A sum of squares for two coupled anharmonic coordinates

(a) A particle in two dimensions has H = −∇² + V with V = x²y² + 2y⁴ + 9x² + y²/2 (ħ²/2m = 1). E₀ is its lowest energy. Enclose E₀ between a sum of squares and a Gaussian.
(b) As in (a), with V = x²y² + 2y⁴ + 9x² + y².
(c) As in (a), with V = x²y² + 2y⁴ + 9x² + 2y².

Bounds are rounded outwards (lower ones down, upper ones up). Gaps and percentages come from the rounded numbers as printed.

(a) For any real vector field W, H = ΣAᵢ†Aᵢ + U with Aᵢ = ∂ᵢ + Wᵢ and U = V + div W − |W|². So E₀ ≥ min U.

W = (3x/2, 3y/2) has div W = 3 and |W|² = 9x²/4 + 9y²/4, so
  U = x²y² + 2y⁴ + 27x²/4 − 7y²/4 + 3
    = 2(y² − 7/16)² + x²y² + 27x²/4 + 335/128
and E₀ ≥ 335/128 > 2.617.

W = (3x, 3y/2) has div W = 9/2 and |W|² = 9x² + 9y²/4, so
  U = x²y² + 2y⁴ − 7y²/4 + 9/2
    = 2(y² − 7/16)² + x²y² + 527/128
and E₀ ≥ 527/128 > 4.117.

Upper bound. Let ψ² be Gaussian with variances (α, β) and mean 0, so that its kinetic energy is 1/(4α) + 1/(4β). Here ⟨V⟩ = αβ + 6β² + 9α + β/2. With α = 1/6 and β = 1/4, E₀ ≤ (3/2 + 1) + (1/24 + 3/8 + 3/2 + 1/8) = 109/24 < 4.542.

So 4.117 ≤ E₀ ≤ 4.542, a gap of 9.4% of the zero-point energy. Numerically (uncertified) E₀ ≈ 4.5197. On the same scale the lower bounds 2.617 and 4.117 miss it by 42% and 8.9%, and the upper by 0.49%.

(b) W = (2x, 2y) has div W = 4 and |W|² = 4x² + 4y², so
  U = x²y² + 2y⁴ + 5x² − 3y² + 4
    = 2(y² − 3/4)² + x²y² + 5x² + 23/8
and E₀ ≥ 23/8 = 2.875.

W = (3x, 3y/2) has div W = 9/2 and |W|² = 9x² + 9y²/4, so
  U = x²y² + 2y⁴ − 5y²/4 + 9/2
    = 2(y² − 5/16)² + x²y² + 551/128
and E₀ ≥ 551/128 > 4.304.

Upper bound. Here ⟨V⟩ = αβ + 6β² + 9α + β. With α = 1/6 and β = 1/4, E₀ ≤ (3/2 + 1) + (1/24 + 3/8 + 3/2 + 1/4) = 14/3 < 4.667.

So 4.304 ≤ E₀ ≤ 4.667, a gap of 7.8% of the zero-point energy. Numerically (uncertified) E₀ ≈ 4.6495. On the same scale the lower bounds 2.875 and 4.304 miss it by 38% and 7.4%, and the upper by 0.38%.

(c) W = (2x, 2y) has div W = 4 and |W|² = 4x² + 4y², so
  U = x²y² + 2y⁴ + 5x² − 2y² + 4
    = 2(y² − 1/2)² + x²y² + 5x² + 7/2
and E₀ ≥ 7/2 = 3.5.

W = (3x, 5y/3) has div W = 14/3 and |W|² = 9x² + 25y²/9, so
  U = x²y² + 2y⁴ − 7y²/9 + 14/3
    = 2(y² − 7/36)² + x²y² + 2975/648
and E₀ ≥ 2975/648 > 4.591.

Upper bound. Here ⟨V⟩ = αβ + 6β² + 9α + 2β. With α = 1/6 and β = 1/4, E₀ ≤ (3/2 + 1) + (1/24 + 3/8 + 3/2 + 1/2) = 59/12 < 4.917.

So 4.591 ≤ E₀ ≤ 4.917, a gap of 6.7% of the zero-point energy. Numerically (uncertified) E₀ ≈ 4.8907. On the same scale the lower bounds 3.500 and 4.591 miss it by 28% and 6.1%, and the upper by 0.54%.